Boundary terms in a cluster bound for the Hubbard model of poly(2,5-furylene 2,5-thienylene)

An infinite chain of C8H4OS units is modelled by one π orbital on each of the sites A, B, C, D, F, G, L, M (carbon); E (two-coordinate oxygen); O (sulfur). Each cell's bonds, with the far end's cell offset in brackets, are of seven types:
  α: A–B, C–D, with t = 2.6
  β: F–G, L–M, with t = 2.6
  γ: B–C, with t = 2.2
  δ: D–F, M–A(1), with t = 2.2
  ζ: G–L, with t = 2.2
  θ: A–E, D–E, with t = 1.8
  ι: F–O, M–O, with t = 1.7
Coordination numbers are 3 for A, D, F and M, and 2 for B, C, E, G, L and O.

  H = −Σ_bonds t T_ij + Σ_sites [(U/2) q_i² + ε q_i],

with T_ij = Σ_σ (c†_iσ c_jσ + h.c.) and q_i = n_i − Z_i. Here U = 8; ε = 0, Z = 1 on A, B, C, D, F, G, L and M; ε = −2, Z = 2 on E; ε = 0, Z = 2 on O. Energies are in eV. There are n = 6/5 electrons per site, or 12 per cell, and e is the ground-state energy per site.

Take the clusters I = B0 C0 D0 E0 F0 and II = F0 G0 L0 M0 O0, with sites numbered 1 to 5 in that order. Sites are named by position, so B1 is site B of cell 1. Which equalities between the means of equivalent operators raise their lower bound on e most, starting from equal weights?

Bounds are rounded outwards (lower ones down, upper ones up). Gaps and percentages come from the printed numbers.

Averaging a ground state over the lattice's symmetries keeps its energy and gives equivalent terms equal means. The equivalent sites are A ~ D, B ~ C, F ~ M and G ~ L. So if a cluster operator h has the same total coefficient, for each type of term, as one cell of H − μ Σ q_i, then 10e = ⟨h⟩, which is at least the lowest level λ of h over all sectors of particle number and Sᶻ. Each bound has its own best μ, and a cluster's means refer to a mixture of the lowest states of h with the right density. Cluster I has the bonds α 23, γ 12, δ 35, θ 34. Cluster II has the bonds β 12 34, ζ 23, ι 15 45. Equal weights on all their symmetric copies give
  h on I = −5.2 T_23 − 2.2 T_12 − 4.4 T_35 − 3.6 T_34 + 8 q_3² + 4(q_1² + q_2² + q_4² + q_5²) − 2 q_4 − μ[(q_1 + q_2 + q_4 + q_5) + 2 q_3],
  h on II = −2.6(T_12 + T_34) − 2.2 T_23 − 1.7(T_15 + T_45) + 2(q_1² + q_4²) + 4(q_2² + q_3² + q_5²) − μ[0.5(q_1 + q_4) + (q_2 + q_3 + q_5)],
and, adding the two λ, e ≥ −1.8124 at μ ≈ 0.52. The largest sector has 100 states. Some of the means that should agree are (uncertified)
  q_1² in I 0.147, q_2² in I 0.290;
  q_5² in I 0.223, q_1² in II 0.310.

Upper bounds come from trial states. Uncorrelated sites, filled at random so as to minimize just the on-site terms, have energy 0. A Hartree–Fock state (local spins up to 0.32, hardly any net spin) gives e ≤ −1.2093. Matrix-product states of bond dimension 16, 40 and 100 give e ≤ −1.4480, −1.4529 and −1.4531. A gap is the distance from a lower bound to −1.4531, relative to the energy 1.4531 gained over the uncorrelated sites.

If operators O₁ and O₂ are equivalent in the lattice, a multiple of O₁ − O₂ may be added to h, and the best one forces ⟨O₁⟩ = ⟨O₂⟩. Below, operators are averaged over the permutations generated by (1 4)(2 3) in II. We write X_ij = Σ_σ (c†_iσ c_jσ + h.c.)(n_i,−σ − ½) and Y_ij = Σ_σ (c†_iσ c_jσ + h.c.)(n_i,−σ − n_j,−σ)². For the five types of operator whose means disagree most, among simple ones on up to three orbitals, imposing just the most violated relation gives
  T_14 in I − T_24 in I, with mean 0.216: e ≥ −1.8085;
  q_2² in I − q_1² in I, with mean 0.143: e ≥ −1.7778;
  Y_14 in I − Y_24 in I, with mean 0.133: e ≥ −1.8038;
  X_41 in I − X_42 in I, with mean 0.101: e ≥ −1.8089;
  q_1² in II − q_5² in I, with mean 0.087: e ≥ −1.8047.
Each step below makes such trials and keeps the best, reoptimizing all coefficients. An arrow is a translation, and ~ another symmetry.
step | O₁ | O₂ | their sites | ⟨O₁⟩, ⟨O₂⟩ before | both after | lower bound | its rise as a share of the starting gap
1 | q_2² in I | q_1² in I | C0 ~ B0 | 0.290, 0.147 | 0.260 | −1.7778 | 10%
2 | Y_14 in I | Y_24 in I | B0 E0 ~ C0 E0 | −0.028, −0.112 | −0.069 | −1.7750 | 0.8%
3 | q_1² in II | q_5² in I | F0 → F0 | 0.310, 0.268 | 0.293 | −1.7733 | 0.5%
4 | q_5 in I | q_1 in II | F0 → F0 | 0.054, 0.012 | 0.022 | −1.7723 | 0.3%
5 | T_24 in I | T_14 in I | C0 E0 ~ B0 E0 | −0.124, −0.151 | −0.135 | −1.7721 | 0.1%
6 | X_12 in I | X_21 in I | B0 C0 ~ C0 B0 | 0.019, 0.002 | 0.010 | −1.7720 | 0.03%

At step 2 the largest mismatch, 0.140 between T_14 in I and T_24 in I, would have gained 0.0014, against 0.0028 for the one kept. Steps 2, 5 and 6 bring in operators that h did not contain. Rounded to three decimals, the final certificate, at μ = 0.633, adds to h
  3.98(q_2² in I − q_1² in I) + 1.023(Y_14 in I − Y_24 in I) + 0.865(q_1² in II − q_5² in I) + 0.49(q_5 in I − q_1 in II) + 0.163(T_24 in I − T_14 in I) + 0.042(X_12 in I − X_21 in I).
With 0, 1, 2, … electrons the lowest levels are about 43.08, 25.37, 9.77, 0.61, −5.77, −8.94, −10.241, −9.60, −6.77, 2.74, 16.46 on I; 32.52, 19.26, 10.34, 3.79, −1.27, −4.87, −7.479, −5.12, −1.85, 3.57, 10.48 on II. The proved minima give e ≥ [−10.2414 − 7.4787]/10 ≥ −1.7721. Keeping more decimals of the minima gives −1.7720.

Optimizing the weights of H's terms imposes 4 relations and gives −1.7750. Whole families, with S_i the spin at i, P_ij = c†_i↑ c†_i↓ c_j↓ c_j↑ + h.c., S_ij = ½ c†_i σ c_j + h.c. (σ being the Pauli matrices) and R_kij = c†_k↑ c†_k↓ (c_i↓ c_j↑ + c_j↓ c_i↑) + h.c., add to that:
family | more relations | lower bound | share of that gap closed
+ Y_ij | 1 | −1.7722 | 0.9%
+ X_ij | 3 | −1.7725 | 0.8%
+ S_i·S_j | 1 | −1.7731 | 0.6%
+ S_k·S_ij | 1 | −1.7733 | 0.5%
+ T_ij | 1 | −1.7733 | 0.5%
+ R_kij | 1 | −1.7738 | 0.4%
+ q_k T_ij | 1 | −1.7741 | 0.3%
+ q_k² T_ij | 1 | −1.7741 | 0.3%
+ P_ij | 1 | −1.7747 | 0.1%
+ q_i q_j² | 3 | −1.7748 | 0.1%
+ the families on up to two orbitals together | 12 | −1.7720 | 0.9%
+ the families on up to three orbitals together | 18 | −1.7720 | 0.9%
The first eight families' largest mismatches at the optimized weights are Y_14 in I −0.031 against Y_24 in I −0.112; X_41 in I −0.029 against X_42 in I −0.100; S_1·S_4 in I 0.005 against S_2·S_4 in I −0.008; S_2·S_14 in I 0.093 against S_1·S_24 in I 0.027; T_14 in I −0.057 against T_24 in I −0.210; R_124 in I −0.006 against R_214 in I −0.047; q_2 T_14 in I 0.046 against q_1 T_24 in I 0.006; q_2² T_14 in I −0.022 against q_1² T_24 in I −0.063.
The families q_i² q_j², q_k² S_i·S_j, q_i q_j and q_k S_i·S_j, with four relations in all, gain next to nothing alone and have no row. The last row took <0.1 s from a warm start, and the six chosen relations reach 100% of its gain over their starting point.

The gap 0.3189 of the best bound splits among the terms of H by the difference of their uncertified means:
term | coefficient per site | mean in the bound | in the best trial state | part of the gap
q_i² on A and D | 0.8 | 0.318 | 0.269 | −0.039
q_i² on B and C | 0.8 | 0.263 | 0.261 | −0.002
q_i² on E | 0.4 | 0.069 | 0.083 | 0.006
q_i on E | −0.2 | −0.067 | −0.081 | 0.003
q_i² on F and M | 0.8 | 0.293 | 0.275 | −0.014
q_i² on G and L | 0.8 | 0.291 | 0.264 | −0.022
q_i² on O | 0.4 | 0.138 | 0.116 | −0.009
T_ij on α bonds | −0.52 | 0.997 | 1.401 | −0.210
T_ij on β bonds | −0.52 | 1.570 | 1.391 | 0.093
T_ij on γ bonds | −0.22 | 1.391 | 0.765 | 0.138
T_ij on δ bonds | −0.44 | 1.420 | 0.641 | 0.343
T_ij on ζ bonds | −0.22 | 0.754 | 0.785 | −0.007
T_ij on θ bonds | −0.36 | 0.477 | 0.435 | 0.015
T_ij on ι bonds | −0.34 | 0.578 | 0.508 | 0.024

Result: −1.7720 ≤ e ≤ −1.4531 eV, a gap of 22%. The lower bound comes from step 6, as worked above. The best mean-field energy found, −1.2093, is too high by 0.2438 to 0.5627.